Closed-form bounds for 1,4-naphthoquinodimethane in the Hubbard model

The molecule is C₁₂H₁₀, with the SMILES C=C1C=CC(=C)C2=CC=CC=C12. Its 12 carbons, numbered in that order, have one π orbital each, and the 13 bonds are 1–2–3–4–5–6, 7–8–9–10–11–12, 2–12, 5–7 and 7–12. The Hamiltonian is H = −t Σ hᵢⱼ + U Σ nᵢ↑nᵢ↓, where hᵢⱼ = Σσ (c†ᵢσ cⱼσ + h.c.) hops along a bond. Here t = 1 and U = 2, so energies are in units of t.

We bracket E₀, the lowest energy of this finite lattice model with 12 π electrons, from the bond graph and its spectrum. Working figures are rounded, while bounds come from interval arithmetic.

Bounds are rounded outwards (lower ones down, upper ones up), and working figures to the nearest. Gaps and percentages come from the printed bounds, and a percentage after “at least” is rounded down.

The graph is bipartite, with the six atoms 1, 3, 5, 8, 10 and 12 on one sublattice and six on the other, so by Lieb's theorem the ground state has spin 0. Its adjacency matrix A has no zero eigenvalues, and the eigenvalues are ±x, where y = x² solves y⁶ − 13y⁵ + 60y⁴ − 124y³ + 116y² − 44y + 4 = 0. So x = 2.3928, 1.6977, 1.5869, 1, 0.8631 and 0.3595. Dropping the repulsion gives E₀ ≥ −2Σx ≥ −15.800.

Langer and Mattis's bound splits H − 6 by spin, into two copies of Tσ + 0.5Σsᵢ(nᵢσ − ½), where Tσ is one spin's hopping and sᵢ = 2nᵢ,−σ − 1 = ±1 is conserved. With s the diagonal matrix of those signs, each is at least −½tr√(A² + 0.25 − 0.5(As + sA)). Changing sign on one sublattice reverses only the last term, so by concavity it can be dropped:
E₀ ≥ 6 − tr√(A² + 0.25) ≈ 6 − 2(2.4445 + 1.7698 + 1.6638 + 1.1180 + 0.9975 + 0.6158) = −11.2188, and the certified bound is E₀ ≥ −11.219.

Counting closed walks avoids the eigenvalues. From tr A² = 26, Jensen's inequality gives E₀ ≥ 6 − 12√(13/6 + 0.25) ≥ −12.655. The graph has 13 bonds, 18 two-bond paths, 24 three-bond paths, four three-armed stars and two 6-cycles, so tr A⁴ = 2×13 + 4×18 = 98 and tr A⁶ = 2×13 + 12×18 + 6×24 + 12×4 + 12×2 = 458. The Gauss rule with these moments of y = x² has nodes at the roots of 125y² − 737y + 576, 0.9274 and 4.9686, with weights 8.3201 and 3.6799. It can only overestimate √(y + 0.25), whose fourth derivative is negative, so E₀ ≥ −11.435, which recovers 85% of the 1.436 that Jensen lost.

For upper bounds, let the two spins fill the negative levels of −A with opposite staggered potentials ±Δ. At Δ = 0.2, with ω = √(x² + Δ²), each eigenvalue ±x contributes −x²/ω to the hopping energy and Δ/ω to the total staggered moment.

x | eigenvalues | ω | x²/ω | Δ/ω
2.3928 | 2 | 2.4011 | 2.3845 | 0.0833
1.6977 | 2 | 1.7094 | 1.6861 | 0.1170
1.5869 | 2 | 1.5995 | 1.5744 | 0.1250
1.0000 | 2 | 1.0198 | 0.9806 | 0.1961
0.8631 | 2 | 0.8860 | 0.8408 | 0.2257
0.3595 | 2 | 0.4114 | 0.3141 | 0.4861

The hopping energy is −15.5610, and the moment per atom is m = 0.20553. Each atom's double occupancy is (1 − mᵢ²)/4, and uneven moments only lower the total, so this spin-density wave's repulsion is at most 6(1 − m²) ≈ 5.7465, and E₀ ≤ −9.814. A self-consistent unrestricted determinant reaches −9.901, with |n↑ − n↓| = 0.62 (1, 6), 0.32 (3, 4), 0.25 (2, 5), 0.15 (8, 11) and 0.14 (7, 9, 10, 12) on the atoms in brackets.

The free determinant Φ can also be mixed with Σ(nᵢ↑ − ½)(nᵢ↓ − ½)Φ. Φ's bond orders pᵢⱼ = (sign A)ᵢⱼ are 0.789 (1–2), 0.455 (2–3), 0.393 (2–12), 0.811 (3–4), 0.617 (7–8), 0.576 (7–12), 0.679 (8–9) and 0.648 (9–10) up to symmetry. Before rounding, they have Σp⁴ = 2.4270 over all pairs and Σp³ = 3.3840 over bonds. By Wick's theorem the new state has norm² v = (12 + 2×2.4270)/16 = 1.0534, and lies (15.8000 + 2×3.3840)/(4v) = 5.3560 above Φ. This two-state mixture has about −9.8000 + 2.6780 − √(2.6780² + 4v), and gives E₀ ≤ −10.496.

With the two-state mixture, −11.219 ≤ E₀ ≤ −10.496, a gap of 6.9% of that state's binding energy from separate atoms. A Lanczos vector over 853,776 determinants reaches −10.712, so at least 29% of that gap is on the upper side. Redoing the closed-form constructions at other U, with Δ retuned (to 0, the free determinant, for U ≤ 1), gives:

U | E₀ ≥ | ≤ spin-density wave | ≤ two-state mixture | gap to the best of these
0.5 | −14.402 | −14.299 | −14.348 | 0.38%
1 | −13.191 | −12.799 | −12.989 | 1.6%
4 | −8.475 | −5.948 | −6.023 | 41%
8 | −5.483 | −3.172 | 2.242 | 73%
16 | −3.082 | −1.614 | 18.240 | 91%